Sums of squares for the gap of a 4-state chain with a matrix-product ground state

On an infinite chain with the states |0⟩, |1⟩, |2⟩, |3⟩, Ω has amplitudes ⋯A(s₁)A(s₂)⋯, where
A(0) = [[1,2], [0,0]]
A(1) = [[1,0], [2,1]]
A(2) = [[0,2], [1,2]]
A(3) = [[1,−2], [1,0]]
In H = Σhᵢ, each h projects 2 adjacent sites on the kernel of their density matrix in Ω. Bound the bulk gap Δ.

All bounds are rounded outwards (lower ones down, upper ones up). The percentage width comes from the printed bounds, as does the percentage after “at least”, which is rounded down.

The entries of A(s₁)A(s₂) give the 2-site states that occur in Ω:
(1,1): |00⟩ + 5|01⟩ + 2|02⟩ + 3|03⟩ + |10⟩ + |11⟩ + |13⟩ + 4|21⟩ + 2|22⟩ + 2|23⟩ + |30⟩ − 3|31⟩ − 2|32⟩ − |33⟩
(1,2): 2|00⟩ + 2|01⟩ + 6|02⟩ − 2|03⟩ + 2|10⟩ + 2|12⟩ − 2|13⟩ + 2|21⟩ + 4|22⟩ + 2|30⟩ − 2|31⟩ − 2|32⟩ − 2|33⟩
(2,1): 2|10⟩ + 4|11⟩ + |12⟩ + 3|13⟩ + |20⟩ + 5|21⟩ + 2|22⟩ + 3|23⟩ + |30⟩ + |31⟩ + |33⟩
(2,2): 4|10⟩ + |11⟩ + 6|12⟩ − 4|13⟩ + 2|20⟩ + 2|21⟩ + 6|22⟩ − 2|23⟩ + 2|30⟩ + 2|32⟩ − 2|33⟩
They span 4 of 16 dimensions. Products of length 1 span all 2×2 matrices and 2 sites have exactly 4 zero-energy states. So on any longer stretch those differ only by their end indices, and Ω is the infinite chain's only one. The range of h is the orthogonal complement, spanned by these vectors:
|00⟩ + |20⟩ − |30⟩
|10⟩ − |20⟩ − |30⟩
|10⟩ − |13⟩ − |22⟩ + |23⟩
|12⟩ + |20⟩ − |22⟩ − |32⟩
|00⟩ − |01⟩ + |03⟩ − |20⟩ + |30⟩
|02⟩ + |03⟩ − |20⟩ + |31⟩ + |32⟩
|00⟩ + |01⟩ + |12⟩ + |13⟩ − |21⟩ + |31⟩
|10⟩ + |13⟩ − |22⟩ − |23⟩ + |30⟩ − |33⟩
|12⟩ + |13⟩ − |21⟩ + |30⟩ − |31⟩ + |33⟩
|00⟩ − |10⟩ + |12⟩ − |13⟩ + |21⟩ − |22⟩ + |33⟩
|00⟩ + |12⟩ − |20⟩ − |22⟩ + |23⟩ + |32⟩ − |33⟩
|01⟩ + 2|11⟩ − |13⟩ − |21⟩ − |30⟩ + |31⟩ − |32⟩

The transfer map E(X) = ΣA(s)XA(s)ᵀ is [[3,0,0,12], [3,1,0,4], [3,0,1,4], [6,4,4,5]] on X₁₁,X₁₂,X₂₁,X₂₂. From (x + 3)²(x − 1)(x − 15) = 0 its top eigenvalue is λ = 15, with left eigenvector L = [[9,4], [4,14]] and right R = [[2,1], [1,2]]. The next in modulus is −3, so the correlation length is 0.621.

One site has density matrix [[63,44,73,−19], [44,127,124,33], [73,124,174,−7], [−19,33,−7,41]]/405. A single mode Σₓe^(ikx)(Oₓ − ⟨O⟩)Ω is orthogonal to Ω, so Δ is at most its energy f/S, where f and S are the Fourier sums over all x of ⟨O₀†HOₓ⟩ and of the connected Cₓ = ⟨O₀†Oₓ⟩. Cₓ and S come from unrounded values. The 9 best distinct bounds from the |s⟩⟨t|, with k the best multiple of π/2 or π/3 for each O:
O | ⟨O⟩ | C₀, C₁, C₂ | f | k | S | Δ ≤
|0⟩⟨0| | 7/45 | 266/2025, −28/2025, 28/10125 | 0.179 + 0.000952 cos k | π | 112/675 | 1.08
|0⟩⟨2| | 73/405 | 0.397, −0.0200, 0.00748 | 0.541 + 0.0343 cos k | π | 0.460 | 1.11
|1⟩⟨0| | 44/405 | 0.144, 0.0302, −0.00242 | 0.184 + 0.0400 cos k | 0 | 0.201 | 1.12
|1⟩⟨1| | 127/405 | 0.215, −0.0425, 0.0119 | 0.2812 − 0.01685 cos k | π | 0.3322 | 0.898
|1⟩⟨3| | 11/135 | 0.0946, 26/18225, 46/6075 | 0.129 + 0.00386 cos k | π | 0.113 | 1.11
|2⟩⟨0| | 73/405 | 0.123, −0.0200, 0.00748 | 0.159 − 0.0316 cos k | π | 0.186 | 1.03
|2⟩⟨3| | −7/405 | 0.101, −0.0122, 0.0121 | 0.1219 + 0.005603 cos k | π | 953/6075 | 0.742
|3⟩⟨0| | −19/405 | 0.153, −2/32805, 0.000246 | 0.192 + 0.00611 cos k | π | 0.153 | 1.22
|3⟩⟨2| | −7/405 | 0.429, −0.0122, 0.0121 | 0.537 + 0.0322 cos k | π | 0.485 | 1.05
Optimizing a plane wave of one tensor B that replaces the A's on 1, 2, 3, 4 sites (12, 48, 192, 768 parameters, 3 s) gives Δ ≤ 0.2108, 0.2079, 0.2078, 0.2078 at k = π.

Lower bounds. Let εₘ be the least nonzero level of m consecutive terms with open ends. Terms more than 1 apart commute, so their products are ≥ 0, and ‖h‖ ≤ 1. Squaring the block and adding its translates, as Knabe did, then gives Δ ≥ (mεₘ − 1)/(m − 1), which no length below makes positive. More flexibly, a semidefinite program makes Σᵢⱼhᵢhⱼ/(m − |i − j|) − γΣhᵢ/m + Y⊗1 − 1⊗Y ≥ 0 on the block, where Y acts on the excited states of m − 1 terms, within each class of strings that they connect. Over all translates Y cancels and only distant products are missing, so H² ≥ γH and Δ ≥ γ.
m | largest matrix | εₘ ≥ | unknowns in Y | γ | seconds
2 | 64 | 0.3368 | 78 | 0.167 | 0.06
3 | 256 | 0.2700 | 1830 | 0.2066 | 4

What mattered at m = 3. Each version of that inequality is limited by a worst block state (uncertified), whose products at distance 0, 1, … add up to about the best γ, in units of its energy. With Y = 0 it has 19, 50, 31% of its energy on successive terms, whereas Y forces equal shares.
version | products by distance | γ
Y = 0 | 1.000, −1.097, 0.007 | none
no products beyond distance 1 | 1.000, −0.822 | 0.178
full | 1.000, −0.805, 0.012 | 0.2066

So 0.2066 ≤ Δ ≤ 0.2078, a width of 0.58% of the upper bound. The level ε₃ exceeds Δ by at least 29%. A ring of 7 sites has gap 0.225 (uncertified), but these bounds are for the infinite chain.